Free energy of the Ising antiferromagnet in a field on a three-dimensional net with coordination 4 and 6

The infinite net has sites A, B, C and D in each cell (x,y,z). The bonds are A–B, A–B(0,−1,0), A–D(0,0,−1), A–D(0,1,−1), B–B(1,0,0), B–C, B–C(0,1,0), C–C(1,0,0), C–D, C–D(−1,0,0), D–D(1,0,0) and their translates, where a bare letter means cell 0. Each site has a spin + or −, and δᵢⱼ is 1 for equal spins and 0 otherwise, while uᵢ is 1 for + and 0 for −. The Boltzmann weight has a factor (2/3)^δᵢⱼ for each bond and (5/3)^uᵢ for each site. Up to a shift of the energy's zero, that is H = −ΣJσᵢσⱼ − hΣσᵢ with βJ = −0.203 and βh = 0.255. Z sums these weights on a box of N sites with free boundaries. Bound p = lim (ln Z)/N, which is −βf per site.

Bounds are rounded outwards (lower ones down, upper ones up), and the gaps between them come from the printed numbers.

Give the states +, − independent probabilities (10/17, 7/17) on A; (6/11, 5/11) on B and D; (9/16, 7/16) on C. By Gibbs–Bogoliubov, p is at least any state's entropy plus its mean log weight, here 0.6852 + 1.3927 ln(2/3) + 0.5604 ln(5/3), so p ≥ 0.4067.

Order the sites by z, then y, then x, then letter, and write the weight as a product of one factor W per site, which depends on that site and on a few earlier ones, its shield. Summing over the last site turns its W into a number R(shield), and so on backwards, so each site multiplies Z by between min R and max R. Moving a positive factor from some sites in one W to their translates in another leaves p unchanged, and can make R more even. Each site is numbered 0, and its shield 1, 2, … is the first k of its list, but always includes those before the semicolon, with which it interacts.
A: B(0,−1,0), D(0,1,−1), D(0,0,−1); B(−1,0,0), D(−1,0,0), D(0,2,−1), C(−1,0,0), B(1,−1,0), D(1,1,−1), D(1,2,−1)
B: A, B(−1,0,0); D(−1,0,0), D(0,2,−1), B(0,−1,0), C(−1,0,0), D(0,1,−1), B(1,−1,0), D(1,1,−1), D(1,2,−1)
C: B, D(−1,0,0), C(−1,0,0), B(0,−1,0); B(1,−1,0), B(2,−1,0), D(0,−1,0), D(1,−1,0), D(1,1,−1), B(3,−1,0)
D: C, D(−1,0,0); B(1,−1,0), D(0,−1,0), B(2,−1,0), B, D(1,−1,0), B(3,−1,0), D(1,1,−1), D(2,−1,0)

With nothing moved, only the sites that interact with site 0 matter.
A: W = (2/3)^(δ₀₁ + δ₀₂ + δ₀₃) · (5/3)^u₀, so R(+++) = 40/81 + 1 = 121/81, R(++−) = R(+−+) = R(−++) = 20/27 + 2/3 = 38/27, R(+−−) = R(−+−) = R(−−+) = 10/9 + 4/9 = 14/9, R(−−−) = 5/3 + 8/27 = 53/27.
B: W = (2/3)^(δ₀₁ + δ₀₂) · (5/3)^u₀, so R(++) = 20/27 + 1 = 47/27, R(+−) = R(−+) = 10/9 + 2/3 = 16/9, R(−−) = 5/3 + 4/9 = 19/9.
C: W = (2/3)^(δ₀₁ + δ₀₂ + δ₀₃ + δ₀₄) · (5/3)^u₀, so R(++++) = 80/243 + 1 = 323/243, R(+++−) = R(++−+) = R(+−++) = R(−+++) = 40/81 + 2/3 = 94/81, R(+−−−) = R(−+−−) = R(−−+−) = R(−−−+) = 10/9 + 8/27 = 38/27, R(−−−−) = 5/3 + 16/81 = 151/81, and otherwise R = 32/27.
D: W = (2/3)^(δ₀₁ + δ₀₂) · (5/3)^u₀, so R(++) = 20/27 + 1 = 47/27, R(+−) = R(−+) = 10/9 + 2/3 = 16/9, R(−−) = 5/3 + 4/9 = 19/9.
Hence 38/27 × 47/27 × 94/81 × 47/27 ≤ e^(4p) ≤ 53/27 × 19/9 × 151/81 × 19/9, and 0.399 ≤ p ≤ 0.698.

At k = 2, move factors from 1,2 of D to 0,2 of C; 1 of A to 0 of B; 2 of A to 0 of D; 3 of A to 0 of D; 1 of C to 0 of B; 4 of C to 0 of B and 3 of C to 0 of C.
A: W = (2/3)^(δ₀₁ + δ₀₂ + δ₀₃) · (5/3)^u₀ · (11/10)^(u₁ + u₂ + u₃), so R(+++) = 0.657 + 1.331 = 1.988, R(++−) = R(+−+) = R(−++) = 0.896 + 0.807 = 1.703, R(+−−) = R(−+−) = R(−−+) = 1.222 + 0.489 = 1.711, R(−−−) = 1.667 + 0.296 = 1.963.
B: W = (2/3)^(δ₀₁ + δ₀₂) · (5/3)^u₀ · (10/11)^(3u₀), so R(++) = 0.557 + 1 = 1.557, R(+−) = R(−+) = 0.83479 + 0.66667 ≈ 1.501, R(−−) = 1.2522 + 0.4444 ≈ 1.697.
C: W = (2/3)^(δ₀₁ + δ₀₂ + δ₀₃ + δ₀₄) · (5/3)^u₀ · (7/6)^δ₀₂ · (11/10)^(−u₀ + u₁ + u₃ + u₄), so R(++++) = 0.465 + 1.331 = 1.796, R(+++−) = R(++−+) = R(−+++) = 1.440, R(++−−) = R(−++−) = R(−+−+) = 0.864 + 0.489 = 1.353, R(+−++) = 1.633, R(+−+−) = R(+−−+) = R(−−++) = 1.442, R(+−−−) = R(−−+−) = R(−−−+) = 1.491, R(−+−−) = 1.475, R(−−−−) = 1.746.
D: W = (2/3)^(δ₀₁ + δ₀₂) · (5/3)^u₀ · (6/7)^δ₁₂ · (10/11)^(2u₀), so R(++) = 0.525 + 0.857 = 1.382, R(+−) = R(−+) = 0.918 + 0.667 = 1.585, R(−−) = 1.181 + 0.381 = 1.562.
Hence, rounding outwards, 1.702 × 1.501 × 1.353 × 1.381 ≤ e^(4p) ≤ 1.989 × 1.697 × 1.796 × 1.585, and 0.390 ≤ p ≤ 0.566.

Next, arbitrary moved factors are optimized for each side separately, the lower one by a local search. The upper bound is then the Markov entropy decomposition, which replaces the entropy per site by that of a site given its shield. Gaps are relative to Δ = p − 0.3910, the gain over uniformly random states, which is 0.0692 at the midpoint of the best bounds.
k | shield states | p ≥ | p ≤ | gap/Δ | time
2 | 32 | 0.426 | 0.520 | 136% | 0.2 s
3 | 40 | 0.428 | 0.520 | 133% | 0.2 s
4 | 64 | 0.433 | 0.500 | 97% | 0.2 s
5 | 128 | 0.437 | 0.488 | 74% | 0.3 s
6 | 256 | 0.442 | 0.481 | 56% | 0.5 s
7 | 512 | 0.451 | 0.471 | 29% | 0.7 s
8 | 1,024 | 0.453 | 0.468 | 22% | 2 s
9 | 2,048 | 0.454 | 0.467 | 19% | 6 s
10 | 4,096 | 0.4553 | 0.4650 | 14% | 27 s

The Bethe approximation, 0.4612, is not excluded by the bounds. At k = 7, the upper bound is 0.698 with nothing moved, 0.560 with one-site factors, 0.473 with pairs and 0.471 with triples, as with all factors.

The local distribution that attains the k = 10 upper bound has, uncertified, ⟨δᵢⱼ⟩ = 0.392 and ⟨uᵢ⟩ = 0.553, against 0.506 and 0.560 in the product state. With the weight (5/3)^(uᵢ) changed to w^(uᵢ), w = 4/3 gives p ≤ 0.3441 and w = 25/12 gives p ≤ 0.5910. As p is convex in ln w, with slope ⟨uᵢ⟩, chords to p ≥ 0.4553 prove 0.49 ≤ ⟨uᵢ⟩ ≤ 0.61, averaged over sites.